Moment hierarchy for the spin-1/2 Heisenberg model on a partly triangle-decorated trellis lattice, J = (1, 0.6, 0.5, −0.5)

Spins 1/2 sit on the infinite trellis lattice with an extra site joined to both ends of each bond of one kind. Its 2D cell has four sites (A1, A2, B1, B2), and A1(1,0) is A1 shifted by (1,0) cells. Each cell's nine bonds form four symmetry classes:
class 1, J₁ = 1: A1–A1(1,0), A2–A2(1,0) (original bonds, making chains)
class 2, J₂ = 0.6: A1–B2, A1–B2(1,0), A2–B1, A2–B1(1,0) (making chains)
class 3, J₃ = 0.5: A1–A2, A1–A2(1,0) (original bonds, making chains)
class 4, J₄ = −0.5: A1–A2(0,1) (original bonds, making dimers)
H = Σ J Sᵢ·Sⱼ counts each bond once, with ħ = 1. Bound the ground-state energy per site, e.

Bounds and proved ranges are rounded outwards (lower ends down, upper ends up). Gaps and percentages come from the printed numbers.

Let c₁, c₂, c₃, c₄ be the means of ⟨S·S⟩ over each class. Then e = 0.5 c₁ + 0.6 c₂ + 0.25 c₃ − 0.125 c₄. Adding angular momenta shows −c₄ ≥ −1/4 on a bond, 2c₁ ≥ −1 on a two-arm star (A1, A1(1,0), A1(−1,0)), c₁ + 2c₂ ≥ −3/4 on a triangle (A1, B2, A1(−1,0)) and c₁ + 2c₃ ≥ −3/4 on a triangle (A1, A2, A2(1,0)). Multiplying by 0.125, 0.0375, 0.3 and 0.125 and summing gives e ≥ −0.3875.

Any state bounds e from above. These repeat a unit along the given cell vectors, perhaps with commuting or disjoint gates on top, so that interval arithmetic can evaluate them on the infinite lattice.
optimized unit | repeated by | e ≤
twelve unentangled spins | (2,−1) (1,1) | −0.2 + 10⁻⁶
twelve spins with 27 commuting gates exp(−iθSᶻSᶻ), one a bond, in local axes | (2,−1) (1,1) | −0.2630
two 12-site clusters | (3,0) (1,−2) | −0.2629
one 12-site cluster joined by two 4-site gates | (2,−1) (1,1) | −0.2727

The matrix ⟨P†Q⟩ over any list of operators is positive semidefinite in every state. A ground state averaged over symmetries keeps its energy, so entries can be equated under translations and 4 point operations, and many vanish or coincide by spin symmetries and time reversal. Optimizing over the remaining entries, or moments, is a semidefinite program, whose dual certificate is verified in interval arithmetic. Lists are centred on A1 and B1, with 1 included, and reach is the sum of an operator's sites' distances from the centre, in bonds. For example, with A1, A1(1,0), B2 as sites 0 to 2, the matrix's real part, summed over components, includes
P \ Q | S₀ | S₁ | S₂ | iS₀×S₁ | iS₀×S₂
S₀ | 3/4 | c₁ | c₂ | −c₁ | −c₂
S₁ | c₁ | 3/4 | ⟨S₁·S₂⟩ | c₁ | 0
S₂ | c₂ | ⟨S₁·S₂⟩ | 3/4 | 0 | c₂
iS₀×S₁ | −c₁ | c₁ | 0 | 3/8 − (1/2)c₁ | (1/2)⟨S₁·S₂⟩
iS₀×S₂ | −c₂ | 0 | c₂ | (1/2)⟨S₁·S₂⟩ | 3/8 − (1/2)c₂

rung | operators added (how many at each centre) | moments | e ≥ | relative gap to −0.2727 | uncertified c₁, c₂, c₃, c₄ | seconds
1 | Sᵢ to reach 1 (8+3) | 13 | −0.6043 | 122% | −0.48, −0.32, −0.32, 0.75 | <0.1
2 | Sᵢ to reach 2 (25+12) | 54 | −0.6043 | 122% | −0.48, −0.32, −0.32, 0.75 | <0.1
3 | Sᵢ·Sⱼ on bonds to reach 4 (46+20) | 223 | −0.3849 | 41% | −0.49, −0.13, −0.13, 0.24 | <0.1
4 | Sᵢ×Sⱼ on bonds to reach 3 (34+13) | 442 | −0.3361 | 23% | −0.29, −0.23, −0.12, 0.19 | 0.1
5 | rank-2 SᵢSⱼ on bonds to reach 3 (34+13) | 442 | −0.3357 | 23% | −0.30, −0.22, −0.12, 0.19 | 0.2
6 | products of spins two steps apart to reach 2 (99+27) | 1376 | −0.3240 | 19% | −0.30, −0.20, −0.12, 0.18 | 0.9
7 | three-spin products to reach 2 (84+4) | 1376 | −0.3129 | 15% | −0.30, −0.19, −0.12, 0.19 | 1
8 | Sᵢ·Sⱼ on bonds to reach 6 (103+63); Sᵢ×Sⱼ on bonds to reach 4 (46+20); rank-2 SᵢSⱼ on bonds to reach 4 (46+20); products of spins two steps apart to reach 3 (189+51); three-spin products to reach 3 (188+44) | 4169 | −0.3063 | 12% | −0.28, −0.19, −0.11, 0.19 | 15
Rank 2 is the symmetric traceless part of the tensor product, and pairs two steps apart get all three products. Three-spin products live on connected triples, as Sᵢ(Sⱼ·Sₖ) and Sᵢ·(Sⱼ×Sₖ). The levels of a bond require −c₄ ≥ −0.25, but rungs 1 and 2 have −0.75 and −0.75. Rung 3 has −0.24.

Starting from rung 7's −0.3129, each group of operators is either dropped or extended by one shell, and the extensions' gains were used to choose rung 8:
operators | e ≥ if dropped | next reach (how many) | moments | e ≥ if extended
Sᵢ | −0.3163 | 3 (52+33) | 1918 | −0.3120
Sᵢ·Sⱼ on bonds | −0.3132 | 5 (84+49) | 1850 | −0.3119
Sᵢ×Sⱼ on bonds | −0.3159 | 4 (46+20) | 1693 | −0.3126
rank-2 SᵢSⱼ on bonds | −0.3129 | 4 (46+20) | 1693 | −0.3129
products of spins two steps apart | −0.3161 | 3 (189+51) | 2554 | −0.3110
three-spin products | −0.3240 | 3 (188+44) | 1868 | −0.3091
Dropping three-spin products costs most, 0.0111 or 28% of that rung's gap. Of the extensions that were run, that of three-spin products gains most, 0.0038 or 9.5% of that rung's gap. Adding Sᵢ·Sⱼ on bonds gained 0.2194 at first, but only 0.0003 of that is lost by dropping them now.

Rung 8 raises the −0.3875 worked out above to −0.3063, with a separate certificate that isn't printed. So −0.3063 ≤ e ≤ −0.2727, which is 0.0727 to 0.1063 below the unentangled state's −0.2. Diagonalizing 20 sites with periods (4,−1) (1,1) gives an uncertified −0.2925. Minimizing and maximizing a mean under rung 7 and e ≤ −0.2727 bounds it too.
symmetry-averaged mean | rung 8, uncertified | best trial state | proved range
c₁ | −0.279 | −0.204 | −0.461 to 0.073
c₂ | −0.191 | −0.204 | −0.384 to −0.029
c₃ | −0.115 | −0.128 | not run
c₄ | 0.188 | 0.131 | ≥ −0.157
S·S on A1–B1(1,0) (2 steps) | 0.172 | not run | ≥ −0.341
S·S on A1–B1(0,1) (2 steps) | −0.110 | not run | −0.286 to 0.159
S·S on A1–B1(−1,1) (3 steps) | 0.129 | not run | ≥ −0.404
S·S on A1–B2(0,1) (3 steps) | 0.185 | not run | not run
S·S on A1–B1(−2,1) (4 steps) | −0.124 | not run | not run

At other values of the spin S, rung 7 and a state with commuting gates, its repeating unit and angles chosen afresh for each row, give these bounds, beside the rung's uncertified means, all divided by S²:
S | e/S² ≥ | e/S² ≤ | relative gap | c₁ | c₂ | c₃ | c₄ | S·S on A1–B1(1,0)
1 | −1.0325 | −0.9235 | 12% | −0.88 | −0.64 | −0.41 | 0.84 | 0.79
3/2 | −0.9502 | −0.8817 | 7.8% | −0.79 | −0.56 | −0.41 | 0.89 | 0.85
2 | −0.9108 | −0.8610 | 5.8% | −0.75 | −0.52 | −0.42 | 0.92 | 0.89
5/2 | −0.8880 | −0.8487 | 4.6% | −0.73 | −0.50 | −0.42 | 0.94 | 0.91
3 | −0.8732 | −0.8405 | 3.9% | −0.71 | −0.49 | −0.42 | 0.95 | 0.93